33 particles with the logarithmic repulsion −ln r in a periodic 2D cell

33 identical classical particles lie in a periodic cell of area 33, which is a 1 : 3 rectangle. They and their images interact by v(r) = −ln r, in a uniform neutralizing background. Enclose e₀, the least value of the energy per particle e.

Bounds, including those on the frustration, are rounded outwards (lower ones down, upper ones up). Gaps come from the printed bounds.

The edges are 3.317, 9.95, and the wave exp(2πik·x) with indices (n₁ n₂) has k² = q/99, where q = 9n₁² + n₂². Take Ewald's split v = s + w with s = ½E₁(πr²), and let a hat denote the Fourier transform. Then e = b + ½ Σ s(r) + ½ Σ m ŵ(k). The first sum is over a particle's partners and images, averaged over particles, and the second over k ≠ 0, with m = |Σ exp(2πik·x)|²/1089. The constant is b = [−ŝ(0) − w(0)]/2 = −0.6804864. Both sums are nonnegative, so e₀ ≥ −0.6805.

A Bravais lattice fits if its reciprocal basis has integer indices with determinant ±33. The best found are:
basis | q | first three r (partners) | ½ Σ s | ½ Σ m ŵ | e, at most
(3 5) (3 −6) | 106, 117 | 1.035 (2), 1.087 (2), 1.106 (2) | 0.009108 | 0.011234 | −0.660144
(3 4) (0 11) | 97, 121 | 0.99 (2), 1.106 (2), 1.146 (2) | 0.00983 | 0.01224 | −0.65841
(3 3) (0 11) | 90, 121 | 0.953 (2), 1.106 (2), 1.21 (2) | 0.011066 | 0.013967 | −0.65545
(1 9) (3 −6) | 90, 117 | 0.953 (2), 1.087 (2), 1.243 (2) | 0.01122 | 0.01417 | −0.65509
None of 304 numerical descents beats the first.

Following Delsarte and Yudin, move a function g(x) = Σ g_k cos(2πk·x)/33 from the first sum to the second. Both stay nonnegative if g lies below s summed over images and g_k ≥ −ŵ(k), and the bound rises by [g₀ − g(0)]/2. Linear programs find g, and Taylor bounds on boxes prove the inequality. Gaps are relative to the 0.0203 between b and the upper bound. Unused waves have g_k = 0, so their ½ Σ m ŵ is dropped, which is listed for the best trial on the same scale. The relaxed (dual) optimum can give an unused wave an impossible m ≤ −0.002, and the first with k² < 5.5 is named.
q up to | waves | lower bound | gap | dropped | violated | seconds
25 | 28 | −0.6789 | 92% | 55% | m(1 5) = −0.49 | 0.2
64 | 68 | −0.6731 | 64% | 55% | m(2 6) = −0.41 | 0.3
109 | 118 | −0.66854 | 41% | 30% | m(2 10) = −0.068 | 0.6
208 | 220 | −0.660312 | 0.83% | under 0.1% | m(0 15) = −0.052 | 1.0 (second of two passes)
328 | 344 | −0.660222 | 0.38% | under 0.1% | m(1 18) = −0.011 | 2.3
493 | 526 | no gain | – | under 0.1% | m(4 19) = −0.012 | 5.6
So −0.660222 ≤ e₀ ≤ −0.660144.

Some waves of the best certificate, with m averaged over those related by symmetry (uncertified; 0 means zero within the solvers' tolerance):
indices | number | q | k | ŵ | ŵ + g_k | m, relaxed | m, trial
(0 1) | 2 | 1 | 0.101 | 15.3 | 15.3 | 0 | 0
(0 2) | 2 | 4 | 0.201 | 3.47 | 3.47 | 0 | 0
(0 3) | 2 | 9 | 0.302 | 1.32 | 1.31 | 0 | 0
(0 9) | 2 | 81 | 0.905 | 0.0149 | 0.00449 | 0 | 0
(3 1) | 4 | 82 | 0.910 | 0.0142 | 0.00314 | 0 | 0
(2 7) | 4 | 85 | 0.927 | 0.0125 | 0.00304 | 0 | 0
(3 2) | 4 | 85 | 0.927 | 0.0125 | 0.00254 | 0 | 0
(1 9) | 4 | 90 | 0.953 | 0.0101 | 0.0017 | 0 | 0
(3 3) | 4 | 90 | 0.953 | 0.0101 | 0.0013 | 0 | 0
(3 4) | 4 | 97 | 0.990 | 0.00748 | 0.00055 | 0 | 0
(0 10) | 2 | 100 | 1.005 | 0.00660 | 7.0×10⁻⁸ | 0 | 0
(2 8) | 4 | 100 | 1.005 | 0.00660 | 0.00013 | 0 | 0
(3 5) | 4 | 106 | 1.035 | 0.00514 | 0 | 0.48 | 0.50
(1 10) | 4 | 109 | 1.049 | 0.00455 | 0 | 0.015 | 0
(2 9) | 4 | 117 | 1.087 | 0.00329 | 0 | 0.0063 | 0
(3 6) | 4 | 117 | 1.087 | 0.00329 | 0 | 0.51 | 0.50
(0 11) | 2 | 121 | 1.106 | 0.00280 | 0 | 0.97 | 1
(1 11) | 4 | 130 | 1.146 | 0.00196 | 0.00010 | 0 | 0
(3 7) | 4 | 130 | 1.146 | 0.00196 | 0.00049 | 0 | 0
(2 10) | 4 | 136 | 1.172 | 0.00155 | 0.00062 | 0 | 0
Over all waves, and from unrounded values, the trial's ½ Σ (ŵ + g_k) m is 2% of the gap, and its pairs' s − g is the rest.

The infinite triangular crystal has e = −0.660559. This cell provably frustrates it, by between 0.00033 and 0.00042 per particle.